Heat-bath dynamics of the paths of a 3-state Markov chain

A doubly infinite sequence of the letters a, b, c is a stationary Markov chain, whose transition matrix is [[2,3,1], [1,2,3], [3,1,2]]/6. At rate 1 each site is redrawn given all the others. Bound the generator's gap Δ in equilibrium.

All bounds are rounded outwards (lower ones down, upper ones up). The percentage width comes from the printed bounds, as does the percentage after “at least”, which is rounded down.

Minus the generator is H = Σhᵢ, with projectors hᵢ = 1 − (conditional average over site i). In each context, with a dot for that site, the odds of a:b:c are
4:3:3 in a·a
6:6:1 in a·b
2:9:2 in a·c
2:2:9 in b·a
3:4:3 in b·b
1:6:6 in b·c
6:1:6 in c·a
9:2:2 in c·b
3:3:4 in c·c

Path coupling gives Δ ≥ κ if a one-site difference between two copies always heals faster, by κ, than it spreads. The difference heals at rate 1, and spreads at the total variation by which it shifts a neighbour's law. When the site beyond is a, b, c, that is:
difference | left | right | worst total
a/b | 29/130, 51/130, 4/13 | 51/130, 29/130, 4/13 | 51/65
a/c | 51/130, 4/13, 29/130 | 29/130, 4/13, 51/130 | 51/65
b/c | 4/13, 29/130, 51/130 | 4/13, 51/130, 29/130 | 51/65
So κ = 1 − 51/65 = 14/65.

H² is H plus anticommutators, and only nearby ones can be negative. They obey {hᵢ,hⱼ} ≥ −c(hᵢ + hⱼ), with c the largest canonical correlation below 1 between the two sites, given the rest. The leading cases, one for each nonzero value:
context | joint weights | c²
a··a | [[8,6,6], [6,6,27], [6,1,6]] | 714025x² − 111709x + 2916 = 0, x = 0.1233
a··b | [[12,12,2], [9,12,9], [9,2,2]] | 0.08917
So c ≤ 0.352: H² ≥ (1 − 2c)H gives Δ ≥ 0.296.

The transfer matrix on a, b, c is [[2,3,1], [1,2,3], [3,1,2]]/6. From (x − 1)(12x² + 1) = 0 its top eigenvalue is 1, with eigenvector (1, 1, 1). So P(aa) = 1/9, P(ab) = 1/6, P(ac) = 1/18, P(ba) = 1/18, P(bb) = 1/9, P(bc) = 1/6, P(ca) = 1/6, P(cb) = 1/18, P(cc) = 1/9.

Upper bounds. A test function Σₓe^(ikx)uₓ gives Δ ≤ f/S, its Dirichlet form over its variance, per site. Below, [w] is 1 where the string w occurs and 0 elsewhere. For u = [a] at k = π/2, f sums probability × rate × |change|² over one direction of each move that contributes: a(b→a)a 1/36 × 2/5 × 1; a(b→a)b 1/18 × 6/13 × 1; a(b→a)c 1/12 × 2/13 × 1; a(c→a)a 1/36 × 2/5 × 1; a(c→a)b 1/108 × 6/13 × 1; a(c→a)c 1/54 × 2/13 × 1; b(b→a)a 1/54 × 2/13 × 1; b(b→a)b 1/27 × 3/10 × 1; b(b→a)c 1/18 × 1/13 × 1; b(c→a)a 1/12 × 2/13 × 1; b(c→a)b 1/36 × 3/10 × 1; b(c→a)c 1/18 × 1/13 × 1; c(b→a)a 1/108 × 6/13 × 1; c(b→a)b 1/54 × 9/13 × 1; c(b→a)c 1/36 × 3/10 × 1; c(c→a)a 1/18 × 6/13 × 1; c(c→a)b 1/54 × 9/13 × 1; c(c→a)c 1/27 × 3/10 × 1. S is the Fourier sum of the covariances at all distances. The best few distinct bounds from each length of string, with k the best multiple of π/2 or π/3 for each u:
u | mean | covariance at distance 0, 1, … | k | S | f | Δ ≤
[a] | 1/3 | 2/9, 0, −1/54 | π/2 | 26/99 | 1309/7020 | 0.711
[aa] | 1/9 | 8/81, 2/81, 0 | π/3 | 0.128 | 277/1755 | 1.24
[ab] | 1/6 | 5/36, −1/36, −1/72 | π/2 | 67/396 | 3/20 | 297/335
[aab] | 1/18 | 17/324, −1/324, −1/324 | π/3 | 0.0554 | 0.0821 | 1.49
[abc] | 1/12 | 11/144, −1/144, −1/144 | 2π/3 | 103/1064 | 641/6240 | 1.07
Optimizing u on 2, 3, 4, 5 sites (6, 18, 54, 162 parameters, 0.2 s) gives Δ ≤ 0.463, 0.4600, 0.4598, 0.4598 at k = π/2.

Lower bounds. Let εₘ be the least nonzero level of m consecutive terms with the worst fixed boundary. Terms more than 1 apart commute, so their products are ≥ 0, and ‖h‖ ≤ 1. Squaring the block and adding its translates, as Knabe did, then gives Δ ≥ (mεₘ − 1)/(m − 1). Gosset and Mozgunov's weights j(m + 1 − j) on the terms give (35/32)(ε₅ − 1/7) at m = 5. A semidefinite program also finds a γ for which H² − γH splits into positive m-term pieces and positive distant products, so Δ ≥ γ.
m | largest matrix | εₘ ≥ | that boundary | Knabe | Gosset–Mozgunov | unknowns in the program | γ | seconds
2 | 9 | 0.6488 | a…a | 0.2976 | 0.2976 | 27 | 0.415 | 0.04
3 | 27 | 0.5604 | a…b | 0.3406 | 0.361 | 324 | 0.4522 | 0.2
4 | 81 | 0.5293 | a…c | 0.3724 | 0.392 | – | not run | 0.04
5 | 243 | 0.5088 | a…b | 0.386 | 0.400 | – | not run | 0.3

So 0.4522 ≤ Δ ≤ 0.4598, a width of 1.7% of the upper bound. The level ε₅ exceeds Δ by at least 10%.